Local energies for the spin-1/2 XXZ model on a graph of seven sites and twelve bonds

The bonds ⟨ij⟩ are 1–2, 1–3, 1–4, 2–3, 2–5, 3–4, 3–6, 3–7, 4–5, 4–6, 4–7, 5–7. H = Σ J [Δ SᵢᶻSⱼᶻ − SᵢˣSⱼˣ − SᵢʸSⱼʸ], in the sector whose total Sᶻ is N below its maximum. Enclose the lowest eigenvalue E₀ for
  (a) N = 2; J = 4; Δ = 2
  (b) N = 2; J = 4; Δ = 3

Bounds are rounded outwards (lower ones down, upper ones up). Percentages come from the rounded numbers as printed.

(a) No off-diagonal element is positive, so by Perron–Frobenius some ground state is nonnegative and has every symmetry. Up to the site permutation (1 7)(2 5)(3 4), the amplitudes (with their weights) are ψ₁ on ↓↓↑↑↑↑↑ (2), ψ₂ on ↓↑↓↑↑↑↑ (2), ψ₃ on ↓↑↑↓↑↑↑ (2), ψ₄ on ↓↑↑↑↓↑↑ (2), ψ₅ on ↓↑↑↑↑↓↑ (2), ψ₆ on ↓↑↑↑↑↑↓ (1), ψ₇ on ↑↓↓↑↑↑↑ (2), ψ₈ on ↑↓↑↓↑↑↑ (2), ψ₉ on ↑↓↑↑↓↑↑ (1), ψ₁₀ on ↑↓↑↑↑↓↑ (2), ψ₁₁ on ↑↑↓↓↑↑↑ (1), ψ₁₂ on ↑↑↓↑↑↓↑ (2). The weight w counts the configurations that share an amplitude. H is symmetric for the squared norm Σ wψ², and ⟨H⟩ = Σ wψ(Hψ)/Σ wψ². On the amplitudes, H acts as
  (Hψ)₁ = 8ψ₁ − 2ψ₂ − 2ψ₄ − 2ψ₇ − 2ψ₈
  (Hψ)₂ = −2ψ₁ − 2ψ₃ − 2ψ₅ − 2ψ₆ − 2ψ₇ − 2ψ₁₁
  (Hψ)₃ = −2ψ₂ − 2ψ₄ − 2ψ₅ − 2ψ₆ − 2ψ₈ − 2ψ₁₁
  (Hψ)₄ = −2ψ₁ − 2ψ₃ − 2ψ₆ − 2ψ₇ − 2ψ₈ − 2ψ₉
  (Hψ)₅ = −2ψ₂ − 2ψ₃ + 4ψ₅ − 2ψ₁₀ − 4ψ₁₂
  (Hψ)₆ = −4ψ₂ − 4ψ₃ − 4ψ₄
  (Hψ)₇ = −2ψ₁ − 2ψ₂ − 2ψ₄ − 4ψ₈ − 2ψ₁₀
  (Hψ)₈ = −2ψ₁ − 2ψ₃ − 2ψ₄ − 4ψ₇ − 8ψ₈ − 2ψ₉ − 2ψ₁₀ − 2ψ₁₁
  (Hψ)₉ = −4ψ₄ − 4ψ₈ + 8ψ₉
  (Hψ)₁₀ = −2ψ₅ − 2ψ₇ − 2ψ₈ + 2ψ₁₀ − 2ψ₁₂
  (Hψ)₁₁ = −4ψ₂ − 4ψ₃ − 4ψ₈ − 8ψ₁₁ − 4ψ₁₂
  (Hψ)₁₂ = −4ψ₅ − 2ψ₁₀ − 2ψ₁₁ + 2ψ₁₂
The row sums are 0, −12, −12, −12, −6, −12, −12, −24, 0, −6, −24, −6, so E₀ ≥ −24 (Gershgorin).

For any positive ψ, the lowest level is a weighted average of the entry-by-entry ratios Hψ/ψ, as the overlap of ψ with that nonnegative ground state shows. So the least ratio is a lower bound (Barta), while ⟨H⟩ is an upper bound. ψ = (1, 2, 2, 2, 1, 2, 2, 4, 1, 1, 5, 1) gives Hψ = (−12, −26, −32, −24, −10, −24, −28, −64, −16, −14, −76, −14), with ratios −12, −13, −16, −12, −10, −12, −14, −16, −16, −14, −15.2, −14. The least gives E₀ ≥ −16, and ⟨H⟩ = (−24 − 104 − 128 − 96 − 20 − 48 − 112 − 512 − 16 − 28 − 380 − 28)/(2 + 8 + 8 + 8 + 2 + 4 + 8 + 32 + 1 + 2 + 25 + 2) = −44/3 ≤ −14.6666.

ψ = (3, 6, 8, 6, 3, 6, 7, 16, 4, 4, 19, 4) gives Hψ = (−46, −92, −112, −88, −40, −80, −102, −244, −56, −52, −288, −50), with ratios of about −15.33, −15.33, −14, −14.67, −13.33, −13.33, −14.57, −15.25, −14, −13, −15.16, −12.5. The least gives E₀ ≥ −46/3 ≥ −15.3334, and ⟨H⟩ = (−276 − 1104 − 1792 − 1056 − 240 − 480 − 1428 − 7808 − 224 − 416 − 5472 − 400)/(18 + 72 + 128 + 72 + 18 + 36 + 98 + 512 + 16 + 32 + 361 + 32) ≤ −14.8358.

Hence −15.3334 ≤ E₀ ≤ −14.8358, a gap of 7.3% of the trial energy's depth below the best unsymmetrized configuration (at −8). Numerically (uncertified) E₀ ≈ −14.8728, so the lower bound has 93% of the slack.

(b) Now
  (Hψ)₁ = 12ψ₁ − 2ψ₂ − 2ψ₄ − 2ψ₇ − 2ψ₈
  (Hψ)₂ = −2ψ₁ − 2ψ₃ − 2ψ₅ − 2ψ₆ − 2ψ₇ − 2ψ₁₁
  (Hψ)₃ = −2ψ₂ − 2ψ₄ − 2ψ₅ − 2ψ₆ − 2ψ₈ − 2ψ₁₁
  (Hψ)₄ = −2ψ₁ − 2ψ₃ − 2ψ₆ − 2ψ₇ − 2ψ₈ − 2ψ₉
  (Hψ)₅ = −2ψ₂ − 2ψ₃ + 6ψ₅ − 2ψ₁₀ − 4ψ₁₂
  (Hψ)₆ = −4ψ₂ − 4ψ₃ − 4ψ₄
  (Hψ)₇ = −2ψ₁ − 2ψ₂ − 2ψ₄ − 4ψ₈ − 2ψ₁₀
  (Hψ)₈ = −2ψ₁ − 2ψ₃ − 2ψ₄ − 4ψ₇ − 12ψ₈ − 2ψ₉ − 2ψ₁₀ − 2ψ₁₁
  (Hψ)₉ = −4ψ₄ − 4ψ₈ + 12ψ₉
  (Hψ)₁₀ = −2ψ₅ − 2ψ₇ − 2ψ₈ + 4ψ₁₀ − 2ψ₁₂
  (Hψ)₁₁ = −4ψ₂ − 4ψ₃ − 4ψ₈ − 12ψ₁₁ − 4ψ₁₂
  (Hψ)₁₂ = −4ψ₅ − 2ψ₁₀ − 2ψ₁₁ + 4ψ₁₂
The row sums are 4, −12, −12, −12, −4, −12, −12, −28, 4, −4, −28, −4, so E₀ ≥ −28.

ψ = (1, 2, 2, 2, 1, 2, 2, 5, 1, 1, 6, 1) gives Hψ = (−10, −28, −36, −26, −8, −24, −32, −94, −16, −14, −112, −14), with ratios of about −10, −14, −18, −13, −8, −12, −16, −18.8, −16, −14, −18.67, −14. The least gives E₀ ≥ −94/5 = −18.8, and ⟨H⟩ = (−20 − 112 − 144 − 104 − 16 − 48 − 128 − 940 − 16 − 28 − 672 − 28)/(2 + 8 + 8 + 8 + 2 + 4 + 8 + 50 + 1 + 2 + 36 + 2) = −2256/131 ≤ −17.2213.

ψ = (3, 5, 6, 5, 2, 4, 6, 17, 3, 3, 20, 3) gives Hψ = (−30, −82, −106, −78, −28, −64, −100, −308, −52, −44, −364, −42), with ratios of about −10, −16.4, −17.67, −15.6, −14, −16, −16.67, −18.12, −17.33, −14.67, −18.2, −14. The least gives E₀ ≥ −91/5 = −18.2, and ⟨H⟩ = (−180 − 820 − 1272 − 780 − 112 − 256 − 1200 − 10472 − 156 − 264 − 7280 − 252)/(18 + 50 + 72 + 50 + 8 + 16 + 72 + 578 + 9 + 18 + 400 + 18) = −3292/187 ≤ −17.6042.

Hence −18.2 ≤ E₀ ≤ −17.6042, a gap of 11% of the trial energy's depth below the best unsymmetrized configuration (at −12). Numerically E₀ ≈ −17.6990, so the lower bound has 84% of the slack.